Charge transfer with three strictly correlated electrons on 11 sites of a triangular lattice

A finite lattice model has three electrons, at most two per site. Along two unit vectors at 60°, the sites are A (1,0), B (0,1), C (4,0), D (5,0), E (6,0), F (3,1), G (4,1), H (5,1), J (3,2), K (5,2), L (3,3):

   A     C D E
  B     F G H
         J   K
          L

The Coulomb pair energy 120/r is rounded to w = 120, 69, 60, 45, 40, 35, 33, 30, 28, 26, 24, 23, 22 at squared distances r² = 1, 3, 4, 7, 9, 12, 13, 16, 19, 21, 25, 28, 31. A pair on one site has w = 240. For 0 ≤ x ≤ 0.5 the mean occupations are ρ = A 0.2, B 0.5 − x, C x, D 0.2, E x, F 0.3, G 0.3, H 0.3, J 0.3, K 0.3, L 0.6 − x. A plan is a mixture of configurations (lists of occupied sites) with these means, and V(x) is the least mean repulsion of any plan.

The pair energies are
    A   B   C   D   E   F   G   H   J   K   L
A 240 120  40  30  24  45  33  26  35  23  28
B     240  33  26  22  40  30  24  33  22  28
C         240 120  60 120 120  69  69  45  45
D             240 120  69 120 120  60  60  45
E                 240  45  69 120  45  69  40
F                     240 120  60 120  45  60
G                         240 120 120  69  69
H                             240  69 120  60
J                                 240  60 120
K                                     240  69
L                                         240

Lower bounds. For a potential u on the sites, let c be the least of repulsion minus summed u over the 275 configurations. Averaging over a plan gives V(x) ≥ c + Σ u_i ρ_i(x), a line of slope u_C + u_E − u_B − u_L. Each u below is optimal at the stated x, and a configuration that attains c is in brackets.
1. At x = 0, u = (3, 0, 59, 60, 32, 74, 88, 67, 82, 56, 62) has c = 130 − 153 = −23 (AGL) and Σuρ = 159.9 + 29x, so V ≥ 136.9 + 29x.
2. At x = 0.5, u = (5, 0, 128, 116, 101, 113, 161, 134, 86, 86, 53) has c = 126 − 267 = −141 (AEG) and Σuρ = 230 + 176x, so V ≥ 89 + 176x.
3. Lines 1 and 2 cross at x ≈ 0.33, where u = (5, 0, 82, 87, 60, 86, 119, 93, 90, 59, 57) has c = 126 − 184 = −58 (AEG) and Σuρ = 186.7 + 85x, so V ≥ 128.7 + 85x.
4. Lines 1 and 3 cross at x ≈ 0.15, where u = (4, 0, 68, 64, 36, 74, 91, 71, 76, 51, 56) has c = 103 − 124 = −21 (ADL) and Σuρ = 156.1 + 48x, so V ≥ 135.1 + 48x.
5. Lines 2 and 3 cross at x ≈ 0.44, where u = (5, 0, 109, 87, 72, 113, 146, 105, 90, 71, 57) has c = 126 − 223 = −97 (AEG) and Σuρ = 210.1 + 124x, so V ≥ 113.1 + 124x.
6. Lines 1 and 4 cross at x ≈ 0.09, where u = (4, 0, 60, 66, 38, 74, 93, 73, 86, 61, 66) has c = 103 − 136 = −33 (ADL) and Σuρ = 169.7 + 32x, so V ≥ 136.7 + 32x.
7. Lines 3 and 4 cross at x ≈ 0.17, where u = (4, 0, 81, 77, 49, 87, 117, 84, 89, 51, 56) has c = 125 − 172 = −47 (AGK) and Σuρ = 178.2 + 74x, so V ≥ 131.2 + 74x.
8. Lines 2 and 5 cross at x ≈ 0.46, where u = (5, 0, 114, 92, 77, 113, 151, 110, 90, 76, 57) has c = 126 − 233 = −107 (AEG) and Σuρ = 215.6 + 134x, so V ≥ 108.6 + 134x.
9. Lines 3 and 7 cross at x ≈ 0.23, where u = (4, 0, 81, 86, 58, 87, 120, 93, 90, 58, 57) has c = 125 − 182 = −57 (AGK) and Σuρ = 186.6 + 82x, so V ≥ 129.6 + 82x.

Upper bounds. At both ends, and wherever the highest line changes, a plan attains it:
x = 0: 0.3 FHL + 0.2 AJK + 0.2 BGL + 0.1 BDJ + 0.1 BDL + 0.1 BGK costs 0.3·180 + 0.2·118 + 0.2·127 + 0.1·119 + 0.1·99 + 0.1·121 = 136.9.
Lines 1 and 6, x = 0.2/3 = 1/15: 7/30 FHL + 1/6 BGK + 2/15 AGL + 0.1 BDJ + 0.1 BDL + 1/15 AJK + 1/15 BHJ + 1/15 CJK + 1/15 EFL costs (7/30)·180 + (1/6)·121 + (2/15)·130 + 0.1·119 + 0.1·99 + (1/15)·118 + (1/15)·126 + (1/15)·174 + (1/15)·145 = 833/6.
Lines 6 and 4, x = 1.6/16 = 0.1: 0.2 BGK + 0.2 FHL + 0.1 AGL + 0.1 AHJ + 0.1 BDJ + 0.1 BDL + 0.1 CJK + 0.1 EFL costs 0.2·121 + 0.2·180 + 0.1·130 + 0.1·130 + 0.1·119 + 0.1·99 + 0.1·174 + 0.1·145 = 139.9.
Lines 4 and 7, x = 3.9/26 = 0.15: 0.2 BDJ + 0.15 BGK + 0.15 EFL + 0.15 FHL + 0.1 AGK + 0.1 CHL + 0.05 AGL + 0.05 AHJ + 0.05 CJK costs 0.2·119 + 0.15·121 + 0.15·145 + 0.15·180 + 0.1·125 + 0.1·174 + 0.05·130 + 0.05·130 + 0.05·174 = 142.3.
Lines 7 and 9, x = 1.6/8 = 0.2: 0.2 AGK + 0.2 BDJ + 0.2 EFL + 0.1 BGK + 0.1 CHJ + 0.1 CHL + 0.1 FHL costs 0.2·125 + 0.2·119 + 0.2·145 + 0.1·121 + 0.1·207 + 0.1·174 + 0.1·180 = 146.
Lines 9 and 3, x = 0.9/3 = 0.3: 0.2 AGK + 0.2 CHJ + 0.2 EFL + 0.1 BDJ + 0.1 BEG + 0.1 CHL + 0.1 DFK costs 0.2·125 + 0.2·207 + 0.2·145 + 0.1·119 + 0.1·121 + 0.1·174 + 0.1·174 = 154.2.
Lines 3 and 5, x = 15.6/39 = 0.4: 0.2 CHJ + 0.2 DFK + 0.1 AEG + 0.1 AGK + 0.1 BEG + 0.1 CEJ + 0.1 CHL + 0.1 EFL costs 0.2·207 + 0.2·174 + 0.1·126 + 0.1·125 + 0.1·121 + 0.1·174 + 0.1·174 + 0.1·145 = 162.7.
Lines 5 and 8, x = 4.5/10 = 0.45: 0.2 DFK + 0.15 AEG + 0.15 CEJ + 0.15 CHJ + 0.15 CHL + 0.05 AGK + 0.05 BEG + 0.05 EFG + 0.05 EFK costs 0.2·174 + 0.15·126 + 0.15·174 + 0.15·207 + 0.15·174 + 0.05·125 + 0.05·121 + 0.05·234 + 0.05·159 = 168.9.
Lines 8 and 2, x = 19.6/42 = 7/15: 0.2 AEG + 0.2 DFK + 1/6 CHJ + 2/15 CEJ + 2/15 CHL + 1/15 EFK + 1/30 BEG + 1/30 CGK + 1/30 EFG costs 0.2·126 + 0.2·174 + (1/6)·207 + (2/15)·174 + (2/15)·174 + (1/15)·159 + (1/30)·121 + (1/30)·234 + (1/30)·234 = 2567/15.
x = 0.5: 0.2 AEG + 0.2 CHJ + 0.2 DFK + 0.1 CEG + 0.1 CEJ + 0.1 CHL + 0.1 EFK costs 0.2·126 + 0.2·207 + 0.2·174 + 0.1·249 + 0.1·174 + 0.1·174 + 0.1·159 = 177.
Mixing neighbouring plans attains it in between, so V is exact throughout. Its greatest sag below its end-to-end chord is 6.94, and relative to that the largest gap was 145% with 2 lines, 20% with 3 or 4, 8.6% with 5 or 6 and 3.1% with 7 or 8.

At a kink two potentials are optimal, so their difference stops a combination of counts n from fluctuating:
x | slope | in every optimal plan
1/15 | 29 → 32 | 6n(BF) + 5n(AC) + 2n(JL) + n(GK) = 8
0.1 | 32 → 48 | 5n(C) + n(ABF) − 4n(JKL) = −3, and also n(CDEGH) = 1
0.15 | 48 → 74 | n(G) − n(ABKL) = −1
0.2 | 74 → 82 | 9n(DEH) + 7n(K) + 3n(G) + n(JL) = 10, and also n(GJL) = 1
0.3 | 82 → 85 | 2n(E) + n(ACDK) − n(FG) = 1, and also n(ACDE) = 1
0.4 | 85 → 124 | 9n(CFG) + 4n(EHK) = 13
0.45 | 124 → 134 | n(ABFJL) = 1
7/15 | 134 → 176 | 12n(DEH) + 7n(C) + 5n(GK) − 2n(JL) = 17
For any bias b between 134 and 176, V(x) − bx is least at x = 7/15.